The dipole moment μ_y of 4-aminobenzoic acid from density matrices under an energy cap

4-Aminobenzoic acid, C₇H₇NO₂, has the SMILES Nc1ccc(C(=O)O)cc1, whose order numbers its heavy atoms. It is held planar, with these (y, z) in Å: N1 (−0.07, −3.08), C2 (−0.07, −1.70), C3 (−1.28, −0.98), C4 (−1.27, 0.41), C5 (−0.06, 1.12), C6 (−0.11, 2.59), O7 (−1.12, 3.27), O8 (1.13, 3.17), C9 (1.15, 0.40), C10 (1.15, −0.99), H on N1 (0.79, −3.60), H on N1 (−0.94, −3.59), H on O8 (0.95, 4.13). The other hydrogens lie on the outer bisectors, with C–H = 1.09 Å. Ĥ is the Coulomb Hamiltonian of 8 of its 12 valence π electrons (64 electrons in all are frozen) in 8 orbitals: π₃² π₄² π₅² π₆² of Hartree–Fock (RHF) in 6-31G, and the 4 virtual π combinations closest to the STO-3G space. Its rounded integrals define a finite-basis problem, not the continuum one. Energies are in mEh, with totals counted from E(RHF) = −473.163 Eh. The Fock levels are π₃ −482 (42% on O8), π₄ −449 (31% on N1), π₅ −350 (27% each on C10 and C3), π₆ −303 (27% on C5), π₇ 164 (25% on C6), π₈ 226, π₉ 306 (31% on C6) and π₁₀ 463 (20% on C5). Percentages are uncertified weights of orbitals on atoms and, below, of vectors in excitations i → a of the RHF determinant (only the largest are listed).

ψ is the lowest of 1764 ¹A′ states (in Cs), and A is the dipole moment μ_y, Σqy over all charges q, about the centre of nuclear charge (in D). Operators are projected on these states. Enclose ⟨A⟩ in ψ by semidefinite programs over the 1108 elements of the one- and two-electron density matrices, given the electron number N, the spin S and an upper bound U on the energy. Bounds are rounded outwards. Widths are taken from the printed bounds; other table entries, intermediate steps and diagnostics use unrounded values.

The one-electron matrix of A has the rounded eigenvalues −5.74, −4.55, −2.17, 0.13, 0.15, 3.79, 4.81, 5.96, and the frozen electrons add −0.32. Filling the unrounded ones from either end with 4 pairs gives A₋ = −25 ≤ A ≤ A₊ = 29.1. Shell by shell, RHF gives −0.3183 (frozen electrons) − 2×0.5590 (π₃) + 2×0.8956 (π₄) + 2×0.1419 (π₅) + 2×0.3268 (π₆) ≈ 1.292. Every state has ⟨O†O⟩ ≥ 0 for O ~ aa (D), a†a† (Q) and a†a (G), and ⟨O†O + OO†⟩ ≥ 0 for aaa (T1). For O ~ a†a that keep its spin and spatial symmetry, the eigenstate ψ also obeys 28 Brillouin equations ⟨[Ĥ, O]⟩ = 0 (B) and, being the lowest, stability, ⟨[O†, [Ĥ, O]]⟩ ≥ 0 (St). So ⟨A⟩ lies between the extremes of A over all density matrices that pass these tests and have ⟨Ĥ⟩ ≤ U; no gap is needed. With U = −59.51, from full CI, verified dual solutions give these intervals, whose widths are in units of 0.101, the distance from RHF's 1.292 to the uncertified true 1.191:
conditions | largest block | seconds | energy ≥ | ⟨A⟩ | width
D and occupations ≤ 2 | 36 | 1.9 | −1802 | [−24.9, 29.1] | 530
DQ | 36 | 1.6 | −457 | [−5.6, 8.7] | 140
DQG | 64 | 4.0 | −69.2 | [−0.7, 3.1] | 38
DQG + B | 64 | 3.3 | −69.2 | [0.6, 1.8] | 12
DQG + T1 | 168 | 11 | −62.2 | [0.2, 2.2] | 20
DQG + T1 + B | 168 | 11 | −62.2 | [0.93, 1.45] | 5.1

B removes 68% of the DQG width. It cannot raise the energy bound, since the relaxed set is closed under orbital rotations. T1 takes the distance from that bound to U from 9.69 to 2.69, for which a square-root law predicts a width of 3.8×√(2.69/9.69) ≈ 2.0; it is 2. Keeping occupations between 0 and 2, DQG + B gives [0.3, 2.1] without D, [0.4, 2.0] without Q and [−4.0, 7.6] without G.

On states of this N and S, with the squares O†O sorted by O's spin, the DQG certificates read, with rounded multipliers, A + 0.7 ⪰ 0.0944(U − Ĥ) + squares, whose mean in ψ includes 48% from singlet G, 23% from triplet G and 13% from singlet Q; and 3.1 − A ⪰ 0.0951(U − Ĥ) + squares, whose mean in ψ includes 48% from singlet G, 22% from triplet G and 12% from singlet Q. DQG's extreme one-electron density matrices (uncertified) differ most in:
element | of A | at the minimum | in ψ | at the maximum
π₆–π₈ | 2.87 | −0.110 | 0.001 | 0.107
π₅–π₇ | 2.31 | −0.078 | 0.001 | 0.083
π₅–π₉ | 2.08 | −0.058 | −0.001 | 0.056
π₃–π₇ | 1.67 | −0.055 | 0.005 | 0.058
The minimum has |⟨[Ĥ, O]⟩| = 120 for the rotation of π₆ into π₈, and a violated doublet T1 condition, led by a(π₅) a(π₅) a(π₈). The maximum has |⟨[Ĥ, O]⟩| = 110 for the rotation of π₆ into π₈, and a violated doublet T1 condition, led by a(π₅) a(π₅) a(π₈).

Looser caps give these intervals, beside the extremes over genuine states under the same cap:
cap U | all ¹A′ states (uncertified) | DQG | DQG + B | DQG + B + St
none | – | [−25.0, 29.1] | [−18.8, 23.8] | [−10.3, 14.1]
0 (RHF) | [−3.4, 5.8] | [−3.7, 6.2] | [−0.6, 3.0] | [−0.6, 3.0]
−55.8 (CISD) | [0.1, 2.3] | [−1.0, 3.4] | [0.5, 1.9] | [0.5, 1.9]
−59.51 (full CI) | [1.13, 1.25] | [−0.7, 3.1] | [0.6, 1.8] | [0.6, 1.8]

Under the RHF and CISD caps, DQG + B gives a narrower interval than perfect knowledge of which density matrices belong to states would. With no cap, B and St leave 45% of DQG's interval, and B alone 79%. Every interval contains the RHF value, 1.292, so the direction of the correlation shift is not decided. ⟨A⟩ is positive, as DQG + B is the first to prove.